Where are the electrons of the fermium atom?

The fermium atom has 100 electrons and a fixed nucleus, with H = Σᵢ(−½∇ᵢ² − 100/rᵢ) + W (continuum, nonrelativistic, atomic units), where W sums 1/rᵢⱼ over 4950 pairs. Let n count the electrons within R of the nucleus. Bound ⟨n⟩ in an exact ground state, of energy E, for R = 0.02, 0.067, 0.17, 0.47 and 3.6 bohr.

Bounds are rounded outwards (lower ones down, upper ones up). The gap and percentages come from the printed numbers.

The Hartree–Fock determinant [Rn] 5f¹³ 7s ³F° gives E ≤ −31282. So for any number t, a lower bound L on H + tn gives, in the ground state, t⟨n⟩ ≥ L − E ≥ L + 31282. Smearing the 100 electrons to Gaussians of width s lowers their repulsion, and their difference from a screening charge (charges q shaped like exp(−r²/a²)) has a positive Coulomb energy. Dropping that square gives Onsager's inequality W ≥ Σᵢu(rᵢ) − D, with u(r) = maxₛ[Σq erf(r/√(a² + s²))/r − 1/(√(2π)s)] and D = ΣΣqq′/√(π(a² + a′²)). That leaves independent electrons, whose lowest levels we add up. At t = 0, (q, a) = (3.8, 0.021), (15.7, 0.079), (38.4, 0.24), (39.8, 0.79) gives D ≤ 12162.17 (the unrounded sum of self-energies near 274, 1245, 2451, 800 and cross terms near 824, 683, 216, 2692, 888, 2089). At a few radii, with one term for each Gaussian and the smeared electron's self-energy last, adding the terms as rounded:

r | best s | u(r) | screened charge 100 − ru
0.01 | 0.011 | 171 + 221 + 180 + 57 − 36 = 593 | 94.1
0.03 | 0.016 | 113 + 210 + 179 + 57 − 25 = 534 | 84.0
0.1 | 0.034 | 38.0 + 141.3 + 169.1 + 56.5 − 11.7 = 393.2 | 60.7
0.3 | 0.081 | 12.7 + 52.3 + 116.0 + 54.0 − 4.9 = 230.1 | 31.0
1 | 0.28 | 3.80 + 15.70 + 38.40 + 36.16 − 1.42 = 92.64 | 7.4
3 | 1.2 | 1.27 + 5.23 + 12.79 + 13.22 − 0.33 = 32.18 | 3.5
10 | 4.2 | 0.380 + 1.569 + 3.837 + 3.976 − 0.095 = 9.667 | 3.3

Lower bounds on the filled levels of −½∇² − 100/r + u are 1s² −4422.67, 2s² −785.63, 2p⁶ −764.32, 3s² −205.19, 3p⁶ −194.06, 3d¹⁰ −172.76, 4s² −54.44, 4p⁶ −49.06, 4d¹⁰ −38.85, 4f¹⁴ −24.54, 5s² −12.11, 5p⁶ −9.86, 5d¹⁰ −5.81, 6s² −1.91, 6p⁶ −1.38, 5f¹⁴ −0.98, so E ≥ −19607.46 − 12162.17 ≥ −31770. That gap, 488 or 1.6% of the upper bound's size, gets divided by t, so t can't be small, while a large t distorts the atom.

The term tn is a barrier of radius R for t > 0, which bounds the count from below, and a well for t < 0, which bounds it from above. The screening is refitted each time. The table has the best t tried from a round series, and, if that gives information, a smaller and a larger one.

R | t | L | count
0.02 | 1000 | −29851 | ≥ 1.4
0.02 | 2000 | −28125 | ≥ 1.5
0.02 | 5000 | −24379 | ≥ 1.3
0.02 | −1000 | −33897 | ≤ 2.7
0.02 | −2000 | −36271 | ≤ 2.5
0.02 | −5000 | −45661 | ≤ 2.9
0.067 | 200 | −29860 | ≥ 7.1
0.067 | 500 | −27346 | ≥ 7.8
0.067 | 1000 | −24342 | ≥ 6.9
0.067 | −200 | −33880 | ≤ 13.0
0.067 | −500 | −37492 | ≤ 12.5
0.067 | −1000 | −44862 | ≤ 13.6
0.17 | 70 | −29905 | ≥ 19.6
0.17 | 150 | −27981 | ≥ 22.0
0.17 | 300 | −25224 | ≥ 20.1
0.17 | −70 | −33816 | ≤ 36.2
0.17 | −150 | −36437 | ≤ 34.4
0.17 | −300 | −42162 | ≤ 36.3
0.47 | 20 | −30583 | ≥ 34.9
0.47 | 50 | −28951 | ≥ 46.6
0.47 | 100 | −26862 | ≥ 44.2
0.47 | −20 | −33010 | ≤ 86.4
0.47 | −50 | −35034 | ≤ 75.1
0.47 | −100 | −39218 | ≤ 79.4
3.6 | 15 | −30477 | ≥ 53.6
3.6 | 30 | −29355 | ≥ 64.2
3.6 | 70 | −26879 | ≥ 62.9
3.6 | −700 | −101770 | ≤ 100.7 (no information)

For the barrier of height 2000 and radius 0.02, (q, a) = (3.5, 0.024), (15.7, 0.081), (38.5, 0.24), (40.1, 0.79) gives D ≤ 11955.38 and, per electron, the lower bounds 1s² −3059.80, 2p⁶ −706.02, 2s² −675.96, 3s² −181.40, 3p⁶ −179.42, 3d¹⁰ −175.39, 4s² −47.95, 4p⁶ −45.00, 4d¹⁰ −39.48, 4f¹⁴ −25.10, 5s² −10.25, 5p⁶ −8.72, 5d¹⁰ −5.89, 6s² −1.62, 6p⁶ −1.22, 5f¹⁴ −0.99, so H + tn ≥ −16169.10 − 11955.38 ≥ −28125. Hence ⟨n⟩ ≥ (−28125 + 31282)/2000 ≥ 1.5.

For the well of depth 2000 and radius 0.02, (q, a) = (4.6, 0.02), (15.3, 0.078), (38.6, 0.24), (39.5, 0.8) gives D ≤ 12497.46 and, per electron, the lower bounds 1s² −5988.90, 2p⁶ −883.70, 2s² −857.08, 3p⁶ −221.13, 3s² −219.57, 3d¹⁰ −168.78, 4s² −58.03, 4p⁶ −56.08, 4d¹⁰ −37.52, 4f¹⁴ −23.28, 5s² −12.99, 5p⁶ −11.62, 5d¹⁰ −5.40, 6s² −1.90, 6p⁶ −1.43, 5f¹⁴ −0.69, so H + tn ≥ −23773.28 − 12497.46 ≥ −36271. Hence ⟨n⟩ ≤ (−36271 + 31282)/(−2000) ≤ 2.5.

Taking the best rows, and that the count lies between 0 and 100:

R | subshells with ⟨r⟩ < R | determinant's count | certified count | enclosed charge 100 − ⟨n⟩
0.02 | 1s | 2.0 | 1.5 to 2.5 | 97.5 to 98.5
0.067 | 1s 2s 2p | 9.9 | 7.8 to 12.5 | 87.5 to 92.2
0.17 | 1s 2s 2p 3s 3p 3d | 27.5 | 22.0 to 34.4 | 65.6 to 78.0
0.47 | 1s 2s 2p 3s 3p 3d 4s 4p 4d 4f | 60.0 | 46.6 to 75.1 | 24.9 to 53.4
3.6 | 1s 2s 2p 3s 3p 3d 4s 4p 4d 4f 5s 5p 5d 5f 6s 6p | 99.0 | 64.2 to 100.0 | 0.0 to 35.8

The intervals span 50%, 47%, 45%, 48% and 36% of the determinant's counts. On average at most 35.8 electrons lie beyond 3.6 bohr.